Relaxation rate of a birth–death process with inflow

A count n = 0, 1, 2, … rises by one at rate b(n) = 4 (inflow) and falls by one at rate d(n) = 0.25n + 8n²/(n² + 25) (decay + sigmoidal predation). Bound the generator's gap Δ, with no cut-off on n.

Bounds are rounded outwards (lower ones down, upper ones up), and the constant B in Hardy's inequality is rounded up. Percentages come from the printed bounds.

For any observable f, the differences f(n+1) − f(n) decay under a tridiagonal matrix whose row n is −d(n), a(n) = b(n) + d(n+1), −b(n+1). Constants drop out, so its lowest level is Δ. A positive trial vector with successive ratios v(n) gives Chen's Barta-type bound Δ ≥ inf κ(n), κ = a(n) − d(n)/v(n−1) − b(n+1)v(n).
With v = 1, κ = (n⁴ + 2n³ + 51n² + 1650n + 1450)/[4(n² + 25)(n² + 2n + 26)], and runs 29/52, 1.05, 1.26, 1.25, 1.13, 0.971, …. Its infimum is the limit n → ∞, so Δ ≥ 1/4.
With v = 51/50, κ = (25n⁵ + 1717n⁴ + 4609n³ + 66267n² + 2099600n + 1583550)/[5100(n² + 25)(n² + 2n + 26)], and runs 0.478, 0.977, 1.22, 1.23, 1.13, 0.994, 0.868, 0.764, 0.682, 0.621, 0.575, 0.540, 0.515, 0.496, …. Its least value is further out, at n = 20, so Δ ≥ 0.457.

From π(n+1)/π(n) = b(n)/d(n+1), the equilibrium π runs 0.0084, 0.060, 0.15, 0.21, 0.20, 0.16, 0.10, 0.057, 0.029, 0.014, 0.0063, 0.0027, …, with median 4. Hardy's inequality gives Δ ≥ 1/(4B), where B is the largest product of a tail's probability and the resistance Σ1/(πb) between it and the median. From the unrounded π, the largest on each side are 0.2196 × 2.848 for n ≤ 2 and 0.2107 × 2.834 for n ≥ 6. So Δ ≥ 1/(4 × 0.626) ≥ 0.399.

To force κ ≥ x, take p(n) = b(n+1)v(n) from the pivots p(n) = a(n) − x − b(n)d(n)/p(n−1):
n | b | d | a | p at x = 1, rounded down | at 1.02, up
0 | 4 | 0 | 237/52 | 3.55 | 3.54
1 | 4 | 29/52 | 325/58 | 3.97 | 3.96
2 | 4 | 93/58 | 467/68 | 4.25 | 4.23
3 | 4 | 195/68 | 333/41 | 4.42 | 4.4
4 | 4 | 169/41 | 9.25 | 4.51 | 4.49
5 | 4 | 5.25 | 1247/122 | 4.56 | 4.53
6 | 4 | 759/122 | 1635/148 | 4.59 | 4.54
7 | 4 | 1043/148 | 1046/89 | 4.61 | 4.53
8 | 4 | 690/89 | 2621/212 | 4.63 | 4.5
9 | 4 | 1773/212 | 12.9 | 4.67 | 4.45
10 | 4 | 8.9 | 3907/292 | 4.75 | 4.37
11 | 4 | 2739/292 | 2335/169 | 4.91 | 4.22
12 | 4 | 1659/169 | 5517/388 | – | 3.9
13 | 4 | 3965/388 | 6451/442 | – | 3.1
14 | 4 | 4683/442 | 14.95 | – | 0.26
15 | 4 | 10.95 | 4296/281 | – | −154
As p(11) ≥ (6/5)b(12), continue with v = 6/5. Then κ(12 + j) − 1 ≥ (5j⁵ + 284j⁴ + 6635j³ + 74808j² + 415630j + 938724)/[120(j² + 26j + 194)(j² + 24j + 169)] ≥ 0, so Δ ≥ 1. The pivot −154 shows that a finite block has a level at or below 1.02, so Δ ≤ 1.02.

The same two tests, with x optimized:
pivots kept | tail v | Δ ≥ | Δ ≤ | width over the best upper bound | seconds
3 | 11/10 | 0.889 | 2.78 | 187% | 0.2
6 | 8/7 | 1.0023 | 1.57 | 56% | 0.2
9 | 8/7 | 1.0086 | 1.16 | 15% | 0.1
13 | 9/8 | 1.01027 | 1.025 | 1.5% | 0.2
16 | 9/8 | 1.01034 | 1.0121 | 0.17% | 0.2
19 | 10/9 | 1.01038 | 1.01053 | 0.015% | 0.2
22 | 11/10 | 1.01038 | 1.01040 | 0.0020% | 0.2

So 1.01038 ≤ Δ ≤ 1.01040, a width of 0.0020% of the upper bound. Hardy reaches 39% of that bound, and v = 51/50 reaches 45%. The test function n has ⟨b⟩/Var n ≈ 4.000/3.863, about 1.02 times that bound (uncertified).